A lower bound worked in full for SiO₂⁻, (5e, 4o)

The model geometry is C2v, with these bond lengths in Å: each Si–O 1.57. Angle: O1–Si–O2 137°. H is the Coulomb Hamiltonian of 5 electrons in the 4 natural orbitals of a ²A₁ CASSCF/def2-SVP solution, with 13 inner orbitals (7 a₁, 1 b₁, 5 b₂) kept full.

Orbitals (C2v labels; main atomic weights):
1 (b₁): π(Si–O); O 2p 71%, Si 3p 29%
2 (a₂): nonbonding π; O 2p 97%
3 (a₁): σ*(Si–O); Si 3s 41%, Si 3p 31%
4 (b₁): π*(Si–O); Si 3p 66%, O 2p 28%

With E_pq = Σ_σ a†_pσ a_qσ, and leaving out the constant energy of the nuclei and inner orbitals, H = Σ h_pq E_pq + ½ Σ (pq|rs)(E_pq E_rs − δ_qr E_ps). The integrals below, rounded to whole millihartrees (mEh), define this finite model, whose lower bounds say nothing about the continuum. Those not related to them by permutation symmetry are zero.
h₁₁ = −1522, h₂₂ = −1533, h₃₃ = −1263, h₄₄ = −1094, h₁₄ = 148
(11|11) = 382, (22|22) = 449, (33|33) = 390, (44|44) = 375, (11|22) = 407, (11|33) = 292, (11|44) = 368, (22|33) = 287, (22|44) = 382, (33|44) = 312
(12|12) = 208, (13|13) = 12, (14|14) = 84, (23|23) = 5, (24|24) = 107, (34|34) = 29
(11|14) = −65, (12|24) = −135, (13|34) = 12, (14|22) = −101, (14|33) = 6, (14|44) = −45

Enclose its lowest doublet energy E by a trial state and a certificate short enough to check.

Energy bounds are rounded outwards (lower ones down, upper ones up), and floors on eigenvalues and the certificate's constant are rounded down. Gaps come from the printed energies.

The determinant Φ with occupations |2210⟩ has E₀ = 2h₁₁ + 2h₂₂ + h₃₃ + (11|11) + (22|22) + 4(11|22) + 2(11|33) + 2(22|33) − 2(12|12) − (13|13) − (23|23) = −4189. These orthogonal functions have its spin:
E₄₂²Φ/2, with coupling to Φ (24|24) = 107, lies −2h₂₂ + 2h₄₄ − (22|22) + (44|44) − 4(11|22) + 4(11|44) − 2(22|33) + 2(33|44) + 2(12|12) − 2(14|14) + (23|23) − (34|34) = 922 above it
E₄₁²Φ/2, with coupling to Φ (14|14) = 84, lies −2h₁₁ + 2h₄₄ − (11|11) + (44|44) − 4(11|22) − 2(11|33) + 4(22|44) + 2(33|44) + 2(12|12) + (13|13) − 2(24|24) − (34|34) = 974 above it
E₃₁E₄₃Φ, with squared norm 2 and coupling to Φ −h₁₄ − (11|14) + (12|24) + 2(13|34) − 2(14|22) − (14|33) = 2
On Φ and these, H − E₀ has the lower triangle [0; 107, 922; 84, 208, 974; 2, −135, −54, 905]. The coefficients 1, −0.1, −0.06, −0.02 give E ≤ −4189 − 16.6452/1.0144 ≤ −4205.40. Full CI, which is numerically exact, gives E ≤ −4205.589, so the correlation energy E₀ − E is 16.589 mEh.

On 5 electrons, H is a sum over pairs of K = (h + h′)/4 + v, where h and h′ act on the pair's two electrons and v is their repulsion. A doublet has on average 4 singlet and 6 triplet pairs. Each costs at least K's lowest eigenvalue for its spin (the D condition). The normalized pair 11 has 2×(−1522)/4 + 382 = −379.0, and 12 has (−1522 − 1533)/4 + 407 ± 208. Here are K's blocks, as rounded lower triangles, each with a floor on its eigenvalues that was proved by exact elimination.
Singlet 11, 14, 22, 33, 44: [−379.0; −39.6, −202.0; 208.0, −190.9, −317.5; 12.0, 17.0, 5.0, −241.5; 84.0, −11.3, 107.0, 29.0, −172.0] ≥ −587.5
Singlet 12, 24: [−148.8; −199.0, −167.8] ≥ −357.6
Singlet 13, 34: [−392.3; 55.0, −248.3] ≥ −411.0
Singlet 23: −407.0
Triplet 12, 24: [−564.8; −71.0, −381.8] ≥ −589.2
Triplet 13, 34: [−416.3; −31.0, −306.3] ≥ −424.5
Triplet 14: −370.0
Triplet 23: −417.0
So E ≥ −4×587.5 − 6×589.2 = −5885.2, a gap of 10125% of the correlation energy.

Holes give the Q condition. The full shell has the Fock elements F₁₁ = −1522 + 382 + 2×407 − 208 + 2×292 − 12 + 2×368 − 84 = 690, F₂₂ = −1533 + 449 + 2×407 − 208 + 2×287 − 5 + 2×382 − 107 = 748, F₃₃ = −1263 + 390 + 2×292 − 12 + 2×287 − 5 + 2×312 − 29 = 863, F₄₄ = −1094 + 375 + 2×368 − 84 + 2×382 − 107 + 2×312 − 29 = 1185 and F₁₄ = −29, and the energy tr(h + F) = −1926. Its 3 holes have −F for h and the same repulsion, and form 1.5 singlet and 1.5 triplet pairs.
Singlet 11, 14, 22, 33, 44: [−308.0; −71.4, −485.5; 208.0, −190.9, −299.0; 12.0, 17.0, 5.0, −473.0; 84.0, −43.1, 107.0, 29.0, −810.0] ≥ −837.5
Singlet 12, 24: [−104.0; −221.5, −477.5] ≥ −580.5
Singlet 13, 34: [−472.5; 32.5, −683.0] ≥ −688.0
Singlet 23: −513.5
Triplet 12, 24: [−520.0; −48.5, −691.5] ≥ −704.3
Triplet 13, 34: [−496.5; −8.5, −741.0] ≥ −741.3
Triplet 14: −653.5
Triplet 23: −523.5
So E ≥ −1926 − 1.5×837.5 − 1.5×741.3 = −4294.2, a gap of 534%.

Subtracting squares first does better. Let γ_pq = ⟨E_pq⟩ and Γ_pq,rs = Σ_στ ⟨a†_pσ a†_qτ a_sτ a_rσ⟩ = Γ_qp,sr = Γ_rs,pq in a real state, so that ⟨H⟩ = Σ h_pq γ_pq + ½ Σ (pr|qs) Γ_pq,rs. ‖B‖² is ⟨B†B⟩ summed over any spin components, P†_pq = a†_p↑a†_q↓ + a†_q↑a†_p↓ (one term if p = q), and σ_pq = a†_p σ a_q with Pauli's matrices.
s₁ = ‖P†₁₂ − 0.4P†₂₄‖² = 2.32 − γ₁₁ − 1.16γ₂₂ − 0.16γ₄₄ + 0.8γ₁₄ + Γ₁₂,₁₂ + Γ₁₂,₂₁ + 0.16Γ₂₄,₂₄ + 0.16Γ₂₄,₄₂ − 0.8Γ₁₂,₂₄ − 0.8Γ₁₂,₄₂
s₂ = ‖P†₂₂ + 0.55P†₁₁ − 0.33P†₁₄ + 0.18P†₄₄‖² = 1.5527 − 0.4114γ₁₁ − γ₂₂ − 0.1413γ₄₄ + 0.4818γ₁₄ + 0.15125Γ₁₁,₁₁ + 0.1089Γ₁₄,₁₄ + 0.1089Γ₁₄,₄₁ + 0.5Γ₂₂,₂₂ + 0.0162Γ₄₄,₄₄ − 0.363Γ₁₁,₁₄ + 0.55Γ₁₁,₂₂ + 0.099Γ₁₁,₄₄ − 0.66Γ₁₄,₂₂ − 0.1188Γ₁₄,₄₄ + 0.18Γ₂₂,₄₄
s₃ = ‖σ₁₄ + 0.98σ₂₂ − 0.1σ₄₁ − 0.09σ₃₃‖² = 0.03γ₁₁ + 2.8812γ₂₂ + 0.0243γ₃₃ + 3γ₄₄ − 2.02Γ₁₄,₁₄ − 1.01Γ₁₄,₄₁ − 2.8812Γ₂₂,₂₂ + 0.1764Γ₂₃,₂₃ + 0.3528Γ₂₃,₃₂ − 0.0243Γ₃₃,₃₃ + 0.6Γ₁₁,₄₄ − 3.528Γ₁₂,₂₄ − 1.764Γ₁₂,₄₂ + 0.324Γ₁₃,₃₄ + 0.162Γ₁₃,₄₃
s₄ = ‖E₁₂ − 0.3E₂₁ − 0.19E₂₄ − 0.01E₄₂‖² = 0.09γ₁₁ + 1.0001γ₂₂ + 0.0361γ₄₄ + 0.114γ₁₄ + 1.09Γ₁₂,₂₁ + 0.0362Γ₂₄,₄₂ − 0.6Γ₁₁,₂₂ + 0.094Γ₁₂,₂₄ − 0.374Γ₁₄,₂₂ + 0.0038Γ₂₂,₄₄
s₅ = ‖P†₁₄ + 0.21P†₁₁ + 0.2P†₂₂ + 0.06P†₄₄‖² = 2.0877 − 1.0441γ₁₁ − 0.04γ₂₂ − 1.0036γ₄₄ − 0.54γ₁₄ + 0.02205Γ₁₁,₁₁ + Γ₁₄,₁₄ + Γ₁₄,₄₁ + 0.02Γ₂₂,₂₂ + 0.0018Γ₄₄,₄₄ + 0.42Γ₁₁,₁₄ + 0.042Γ₁₁,₂₂ + 0.0126Γ₁₁,₄₄ + 0.4Γ₁₄,₂₂ + 0.12Γ₁₄,₄₄ + 0.012Γ₂₂,₄₄
s₆ = ‖P†₃₃ + 0.1P†₁₁ + 0.01P†₂₂‖² = 1.0101 − 0.01γ₁₁ − 0.0001γ₂₂ − γ₃₃ + 0.005Γ₁₁,₁₁ + 0.00005Γ₂₂,₂₂ + 0.5Γ₃₃,₃₃ + 0.001Γ₁₁,₂₂ + 0.1Γ₁₁,₃₃ + 0.01Γ₂₂,₃₃
s₇ = ‖P†₁₃ + 0.1P†₃₄‖² = 2.02 − γ₁₁ − 1.01γ₃₃ − 0.01γ₄₄ − 0.2γ₁₄ + Γ₁₃,₁₃ + Γ₁₃,₃₁ + 0.01Γ₃₄,₃₄ + 0.01Γ₃₄,₄₃ + 0.2Γ₁₃,₃₄ + 0.2Γ₁₃,₄₃
s₈ = ‖E₂₄ + 0.19E₁₂ + 0.13E₄₂ − 0.02E₂₁‖² = 0.0004γ₁₁ + 0.053γ₂₂ + γ₄₄ − 0.04γ₁₄ + 0.0365Γ₁₂,₂₁ + 1.0169Γ₂₄,₄₂ − 0.0076Γ₁₁,₂₂ + 0.0094Γ₁₂,₂₄ + 0.3748Γ₁₄,₂₂ + 0.26Γ₂₂,₄₄

In ⟨H⟩ − 144.4s₁ − 441s₂ − 45.1s₃ − 67s₄ − 95s₅ − 95.3s₆ − 22.7s₇ − 39s₈, these coefficients change:
constant: −2.32×144.4 − 1.5527×441 − 2.0877×95 − 1.0101×95.3 − 2.02×22.7 ≥ −1360.2
γ₁₁: −1522 + 144.4 + 0.4114×441 − 0.03×45.1 − 0.09×67 + 1.0441×95 + 0.01×95.3 + 22.7 − 0.0004×39 ≈ −1080.73
γ₂₂: −1533 + 1.16×144.4 + 441 − 2.8812×45.1 − 1.0001×67 + 0.04×95 + 0.0001×95.3 − 0.053×39 ≈ −1119.7
γ₃₃: −1263 − 0.0243×45.1 + 95.3 + 1.01×22.7 ≈ −1145.87
γ₄₄: −1094 + 0.16×144.4 + 0.1413×441 − 3×45.1 − 0.0361×67 + 1.0036×95 + 0.01×22.7 − 39 ≈ −1089.73
γ₁₄: 296 − 0.8×144.4 − 0.4818×441 − 0.114×67 + 0.54×95 + 0.2×22.7 + 0.04×39 ≈ 17.77
Γ₁₁,₁₁: 191 − 0.15125×441 − 0.02205×95 − 0.005×95.3 ≈ 121.73
Γ₁₂,₁₂: 407 − 144.4 = 262.6
Γ₁₂,₂₁: 208 − 144.4 − 1.09×67 − 0.0365×39 ≈ −10.85
Γ₁₃,₁₃: 292 − 22.7 = 269.3
Γ₁₃,₃₁: 12 − 22.7 = −10.7
Γ₁₄,₁₄: 368 − 0.1089×441 + 2.02×45.1 − 95 ≈ 316.08
Γ₁₄,₄₁: 84 − 0.1089×441 + 1.01×45.1 − 95 ≈ −13.47
Γ₂₂,₂₂: 224.5 − 0.5×441 + 2.8812×45.1 − 0.02×95 − 0.00005×95.3 ≈ 132.04
Γ₂₃,₂₃: 287 − 0.1764×45.1 ≈ 279.04
Γ₂₃,₃₂: 5 − 0.3528×45.1 ≈ −10.91
Γ₂₄,₂₄: 382 − 0.16×144.4 ≈ 358.9
Γ₂₄,₄₂: 107 − 0.16×144.4 − 0.0362×67 − 1.0169×39 ≈ 41.81
Γ₃₃,₃₃: 195 + 0.0243×45.1 − 0.5×95.3 ≈ 148.45
Γ₃₄,₃₄: 312 − 0.01×22.7 ≈ 311.77
Γ₃₄,₄₃: 29 − 0.01×22.7 ≈ 28.77
Γ₄₄,₄₄: 187.5 − 0.0162×441 − 0.0018×95 ≈ 180.18
Γ₁₁,₁₄: −130 + 0.363×441 − 0.42×95 ≈ −9.82
Γ₁₁,₂₂: 208 − 0.55×441 + 0.6×67 − 0.042×95 − 0.001×95.3 + 0.0076×39 ≈ 1.86
Γ₁₁,₃₃: 12 − 0.1×95.3 = 2.47
Γ₁₁,₄₄: 84 − 0.099×441 − 0.6×45.1 − 0.0126×95 ≈ 12.08
Γ₁₂,₂₄: −270 + 0.8×144.4 + 3.528×45.1 − 0.094×67 − 0.0094×39 ≈ −2.03
Γ₁₂,₄₂: −202 + 0.8×144.4 + 1.764×45.1 ≈ −6.92
Γ₁₃,₃₄: 24 − 0.324×45.1 − 0.2×22.7 ≈ 4.85
Γ₁₃,₄₃: 12 − 0.162×45.1 − 0.2×22.7 ≈ 0.15
Γ₁₄,₂₂: −270 + 0.66×441 + 0.374×67 − 0.4×95 − 0.3748×39 ≈ −6.5
Γ₁₄,₄₄: −90 + 0.1188×441 − 0.12×95 ≈ −49.01
Γ₂₂,₃₃: 5 − 0.01×95.3 ≈ 4.05
Γ₂₂,₄₄: 107 − 0.18×441 − 0.0038×67 − 0.012×95 − 0.26×39 ≈ 16.09
Sharing each, unrounded, among its equal moments gives new integrals, and a new K.
Singlet 11, 14, 22, 33, 44: [−296.91; −3.80, −240.01; 1.86, −4.60, −295.78; 2.47, 16.97, 4.05, −276.04; 12.08, −31.51, 16.09, 29.00, −184.50] ≥ −298.35
Singlet 12, 24: [−298.36; −2.26, −151.65] ≥ −298.40
Singlet 13, 34: [−298.05; 4.72, −218.35] ≥ −298.33
Singlet 23: at least −298.26
Triplet 12, 24: [−276.65; 0.22, −235.27] ≥ −276.66
Triplet 13, 34: [−276.65; 0.13, −275.90] ≥ −276.68
Triplet 14: at least −213.07
Triplet 23: at least −276.44
So E ≥ −1360.2 − 4×298.40 − 6×276.68 = −4213.88, a gap of 50%, and with the short trial state −4213.88 ≤ E ≤ −4205.40.

What each square buys, with the weights optimized afresh each time:
square | E ≥ with those up to it | E ≥ with all but it
s₁ | −5154 | −4504
s₂ | −4508 | −4980
s₃ | −4393.0 | −4498
s₄ | −4348.0 | −4364.0
s₅ | −4268.1 | −4307.0
s₆ | −4254.1 | −4258.8
s₇ | −4223.1 | −4254.1
s₈ | −4212.9 | −4223.1

A semidefinite program over all squares of aa, a†a† and a†a (DQG) certifies −4206.969 (a gap of 8.3%, in 0.05 s). Adding T1 and T2′, the sums of two squares of cubic operators whose three-electron terms cancel, gives −4205.590 (exact but for rounding).